Barta's bound for the Heisenberg model on a 16-site fragment of the simple cubic lattice

For 16 spins 1/2, H = Σ Sᵢ·Sⱼ over 27 bonds: 1–2, 1–4, 1–6, 2–7, 3–4, 3–8, 4–9, 5–6, 5–8, 5–11, 6–7, 6–9, 6–12, 7–10, 7–13, 8–9, 8–14, 9–10, 9–15, 10–16, 11–12, 11–14, 12–13, 12–15, 13–16, 14–15, 15–16. Bound the lowest energy E with total Sᶻ = 0, and the step from E to the lowest energy with Sᶻ = 1.

Bounds are rounded outwards (lower ones down, upper ones up) unless marked “about”. Errors and the step's range come from the printed bounds.

Rotating the sublattice {1,3,5,7,9,12,14,16} by π about z (Marshall) makes every exchange element −1/2, so E ≥ min Hψ/ψ for any ψ > 0 on the 12,870 configurations with 8 spins down. By Lieb–Mattis the ground state has spin (8 − 8)/2 = 0, so E is its energy. If a counts antiparallel bonds, ψ = 1 has Hψ/ψ = 6.75 − a. As a is at most 27 and averages 27×2×8×8/(16×15) = 72/5, −20.25 ≤ E ≤ −7.650.

Take ψ = tᵃ with t = 1.24. Exchanging an antiparallel bond's spins adds −½t^(the change in a) to the diagonal energy. The worst configuration at each a:
a | configurations | down spins of the worst | Hψ/ψ
27 | 2 | {2,4,6,8,10,11,13,15} | −6.75 − ½(2t⁻³ + 7t⁻⁴ + 8t⁻⁵ + 5t⁻⁶ + 4t⁻⁷ + t⁻⁸) ≥ −11.341
24 | 4 | {2,3,6,8,10,11,13,15} | −5.25 − ½(t³ + t⁻¹ + 3t⁻³ + 7t⁻⁴ + 7t⁻⁵ + 3t⁻⁶ + 2t⁻⁷) ≥ −10.703
23 | 18 | {1,3,6,8,10,11,13,15} | −4.75 − ½(2t + 1 + 6t⁻³ + 7t⁻⁴ + 6t⁻⁵ + t⁻⁶) ≥ −10.705
22 | 32 | {1,3,5,9,10,12,13,14} | −4.25 − ½(2t + 2 + t⁻¹ + t⁻² + 5t⁻³ + 8t⁻⁴ + 3t⁻⁵) ≥ −10.734
21 | 70 | {1,4,7,8,10,11,13,15} | −3.75 − ½(t³ + t² + 1 + 3t⁻¹ + 5t⁻² + 2t⁻³ + 3t⁻⁴ + 5t⁻⁵) ≥ −10.820
20 | 144 | {2,4,5,8,10,12,13,15} | −3.25 − ½(t³ + t² + t + 1 + 4t⁻¹ + 4t⁻² + 5t⁻³ + 3t⁻⁴) ≥ −10.952
19 | 346 | {2,4,8,9,10,11,13,15} | −2.75 − ½(t⁸ + 1 + 4t⁻¹ + 5t⁻² + 6t⁻³ + 2t⁻⁴) ≥ −11.281
18 | 620 | {2,4,7,8,9,11,13,15} | −2.25 − ½(t⁴ + t³ + t² + 2t + 2 + 4t⁻¹ + 3t⁻² + 3t⁻³ + t⁻⁴) ≥ −10.981
17 | 1090 | {2,4,8…13} | −1.75 − ½(t⁴ + 2t³ + t² + 5 + 6t⁻¹ + 2t⁻²) ≥ −11.178
16 | 1692 | {2,4,5,8,9,10,11,13} | −1.25 − ½(t⁵ + 2t⁴ + 2t + 4 + 4t⁻¹ + 2t⁻² + t⁻³) ≥ −10.846
15 | 2054 | {1,3,5,6,7,12,13,14} | −0.75 − ½(t⁸ + t⁴ + t³ + t² + 2 + 5t⁻¹ + 2t⁻² + t⁻³ + t⁻⁴) ≥ −10.590
14 | 2132 | {1,3,6,7,8,12,13,14} | −0.25 − ½(2t⁴ + 2t³ + 2t² + 4t + 3 + t⁻¹) ≥ −10.442
13 | 1934 | {2,4,7,9,10,11,14,15} | 0.25 − ½(t⁴ + 4t³ + 3t² + 4t + 1) ≥ −10.032
12 | 1352 | {2,3,7,8,10,11,13,14} | 0.75 − ½(t⁷ + t⁵ + 3t³ + t² + 3t + 3) ≥ −9.959
11 | 808 | {1,3,5,6,7,11,12,13} | 1.25 − ½(t⁸ + t⁶ + 2t⁴ + 2t³ + 3 + 2t⁻¹) ≥ −9.940
10 | 376 | {2,3,5,7,8,11,13,14} | 1.75 − ½(t⁷ + t⁵ + t⁴ + 5t³ + t² + t) ≥ −9.308
9 | 146 | {1,2,5…10} | 2.25 − ½(t⁷ + 2t⁵ + 2t⁴ + t³ + 3t²) ≥ −8.560
8 | 38 | {1,2,4,5,6,7,9,10} | 2.75 − ½(t⁷ + 2t⁵ + t⁴ + 2t³ + t² + t) ≥ −6.913
7 | 12 | {1,2,5,6,7,11,12,13} | 3.25 − ½(t⁸ + t⁶ + 2t⁵ + 3t⁴) ≥ −7.841
So E ≥ −11.341. Raising t worsens the row a = 19, and lowering it a = 27. Numerically, those values of a hold 12% and 14% of the true state's weight.

For comparison, H is the sum of the stars of 2, 3, 4 and 5 bonds around {1,3,5,7,9,12,14,16}, with the minima −(2 + 2)/4, −(3 + 2)/4, −(4 + 2)/4 and −(5 + 2)/4, so E ≥ −1 − 4×1.25 − 2×1.5 − 1.75 = −10.75.

The eigenvector certifies −9.85440 ≤ E ≤ −9.85439. Barta's and Rayleigh's bounds, each optimized, with parameters counted after symmetry and errors relative to that upper end:
  tᵃ (1 parameter): −11.301 (15%) and −9.514 (3.5%)
  a factor per bond (15 parameters, 0.2 s): −10.696 (8.5%) and −9.649 (2.1%)
  + pairs at distance 2 (36 parameters, 0.8 s): −10.501 (6.6%) and −9.733 (1.2%)
  + all pairs (56 parameters, 2 s): −10.325 (4.8%) and −9.770 (0.86%)
Rayleigh's best t is about 1.344, and at its unrounded value Barta's bound is about −14.9.

With 7 spins down, such functions give [−9.962, −9.353]. So by them alone the singlet–triplet gap lies between −9.962 + 9.77 = −0.192 and −9.353 + 10.325 = 0.972, which doesn't even show its sign. That sector's eigenvector certifies [−9.39940, −9.39939], and the two eigenvectors narrow the difference to [0.45499, 0.45501].